Ising model on the bcc lattice: how to share the energy among clusters

The infinite bcc lattice consists of the integer points (x, y, z) with all three coordinates even or all odd, with metric R² = x² + y² + z². Each site has a spin σ = ±1, and H = Σ J σᵢσⱼ, counting each pair once, with couplings labelled by symmetry class.

class | R² | example | pairs per site
1 | 3 | (0,0,0) to (1,1,1) | 4
2 | 4 | (0,0,0) to (2,0,0) | 3
3 | 8 | (0,0,0) to (2,2,0) | 6
4 | 11 | (0,0,0) to (3,1,1) | 12

Bound the ground-state energy per site, E₀, for (J₁, J₂, J₃, J₄) = (12, 9, 2, 1), (−10, 4, −2, 3) and (6, 1, 1, −2).

With spatial averages C = ⟨σᵢσⱼ⟩, the energy per site is E = 4J₁C₁ + 3J₂C₂ + 6J₃C₃ + 12J₄C₄. If a cluster's energy ε averages to E over its symmetry images, then E₀ ≥ min ε. Equal shares divide each coefficient by the number of such terms in the cluster. Optimized shares, from a linear program, move weight between terms that are congruent under the lattice's symmetries. Consistent marginals also allow differences of congruent products that are not in H, which average to zero too. Every bound is checked exactly on all states. The clusters need not be nested, and a site's letter also stands for its value.

sites | cluster | terms in C₁, C₂, C₃, C₄ | states up to symmetry
6 | a (0,0,0), b (2,0,0), c (0,2,0), d (2,2,0), e (1,1,1), f (1,1,3) | 4, 5, 2, 4 | 24
8 | a (1,1,−1), b (0,0,0), c (2,0,0), d (0,2,0), e (1,−1,1), f (−1,1,1), g (1,1,1), k (0,0,2) | 13, 6, 6, 3 | 46
10 | a (0,0,0), b (2,0,0), c (0,2,0), d (2,2,0), e (−1,1,1), f (3,1,1), g (0,0,2), k (2,0,2), l (0,2,2), m (2,2,2) | 8, 12, 12, 8 | 123
12 | a (0,0,0), b (2,0,0), c (0,2,0), d (2,2,0), e (1,−1,1), f (−1,1,1), g (3,1,1), k (1,3,1), l (0,0,2), m (2,0,2), o (0,2,2), p (2,2,2) | 16, 12, 16, 16 | 354
14 | a (1,1,−1), b (0,0,0), c (2,0,0), d (0,2,0), e (2,2,0), f (1,−1,1), g (−1,1,1), k (3,1,1), l (1,3,1), m (0,0,2), o (2,0,2), p (0,2,2), r (2,2,2), s (1,1,3) | 24, 12, 24, 24 | 554

The 6-site cluster can be checked by hand. The table below lists its states up to symmetry and a flip of all spins, with their sums of the terms in C₁, C₂, C₃, C₄, and their energies.
For (12, 9, 2, 1), equal shares for (C₁, C₂, C₃, C₄) are (12, 27/5, 6, 3), which gives ε₁ ≥ −123/5. Adding (3/5)ef − (3/20)(ab + ac + bd + cd), which averages to 0, gives ε₁′ ≥ −24.
For (−10, 4, −2, 3), equal shares are (−10, 12/5, −6, 9), which gives ε₂ ≥ −404/5. Adding −(77/5)ef + (77/20)(ab + ac + bd + cd), which averages to 0, gives ε₂′ ≥ −50.
For (6, 1, 1, −2), equal shares are (6, 3/5, 3, −6), which gives ε₃ ≥ −201/5. Adding −(111/10)ef + (111/40)(ab + ac + bd + cd), which averages to 0, gives ε₃′ ≥ −18.

abcdef | sums of its terms | 5ε₁ | ε₁′ | 5ε₂ | ε₂′ | 5ε₃ | 2ε₃′
++++++ | 4, 5, 2, 4 | 495 | 99 | −20 | −4 | 45 | 18
+++++− | 4, 3, 2, −4 | 321 | 63 | −404 | −50 | 279 | 156
++++−+ | −4, 3, 2, 4 | −39 | −9 | 356 | 102 | −201 | −36
++++−− | −4, 5, 2, −4 | −105 | −21 | 20 | 4 | 45 | 18
+++−++ | 2, 1, 0, 2 | 177 | 36 | 2 | −15 | 3 | −21
+++−+− | 2, −1, 0, −2 | 63 | 12 | −202 | −25 | 117 | 69
+++−−+ | −2, −1, 0, 2 | −117 | −24 | 178 | 51 | −123 | −27
+++−−− | −2, 1, 0, −2 | −123 | −24 | 22 | −11 | 3 | −21
++−−++ | 0, 1, −2, 0 | −33 | −6 | 72 | −1 | −27 | −33
++−−+− | 0, −1, −2, 0 | −87 | −18 | 48 | 25 | −33 | 9
+−−+++ | 0, −3, 2, 0 | −21 | −3 | −96 | −50 | 21 | −36
+−−++− | 0, −5, 2, 0 | −75 | −15 | −120 | −24 | 15 | 6

For (12, 9, 2, 1), take σ = −1 only where x ≡ 0 mod 2 (2-site cell, B2 order). Its moments (C₁, C₂, C₃, C₄) are (−1, 1, 1, −1), so E₀ ≤ −21. The table gives a lowest state of each cluster under equal shares, and its lower bounds. Gaps, in brackets, are relative to the ordering energy (a uniformly random configuration’s energy minus this one’s), 21. An entry “same” repeats the bound to its left.

sites | lowest state | equal | optimized | marginals
6 | +++−−− | −123/5 (17%) | −24 (14%) | same
8 | ++−−++−− | −399/13 (46%) | −21 | same
10 | +−+−−++−+− | −31 (48%) | −30 (43%) | same
12 | +++−−−−−−+++ | −27 (29%) | −25 (19%) | same
14 | ++−−−++++−−−++ | −24 (14%) | −165/7 (12%) | −45/2 (7.1%)

So E₀ = −21. On 6 sites equal shares pick +++−−−, which, averaged over the cluster's symmetries, gives ⟨ab⟩ = 0 but ⟨ef⟩ = 1, although these are congruent. On 14 sites optimized shares still allow ++−−++−−+−++−+ (3/7) and ++−−−++++−−−++ (4/7), which give ⟨abeo⟩ = 2/7 but ⟨abfk⟩ = −2/7.

For (−10, 4, −2, 3), take σ = −1 only where x + y + z ≡ 0, 1 mod 4 (4-site cell, B32 order). Its moments are (0, −1, 1, 0), so E₀ ≤ −24. Gaps, in brackets, are relative to the ordering energy, 24. Consistent marginals gain nothing over optimized shares on these clusters.

sites | lowest state | equal | optimized
6 | +++++− | −404/5 (237%) | −50 (108%)
8 | ++−−++−− | −740/13 (137%) | −44 (83%)
10 | +−+−+−+−+− | −68 (183%) | −38 (58%)
12 | +++−++−−+−−− | −38 (58%) | same
14 | ++++−++−−+−−−− | −38 (58%) | same

So −38 ≤ E₀ ≤ −24.

For (6, 1, 1, −2), take σ = −1 only where 3x − z ≡ 0, 2 mod 8 (4-site cell). Its moments are (−1/2, 1/3, 0, 1/6), so E₀ ≤ −15. Gaps, in brackets, are relative to the ordering energy, 15. Consistent marginals gain nothing over optimized shares on these clusters.

sites | lowest state | equal | optimized
6 | ++++−+ | −201/5 (168%) | −18 (20%)
8 | ++−−−−++ | −423/13 (117%) | −153/5 (104%)
10 | +−+−−++−+− | −49 (227%) | −24 (60%)
12 | ++−−−+−+−+−+ | −51/2 (70%) | −24 (60%)
14 | ++−−−−−+++++−− | −24 (60%) | same

So −18 ≤ E₀ ≤ −15.

The linear programs for the two largest clusters took 0.2 s on 12 sites and 0.2 s on 14 sites.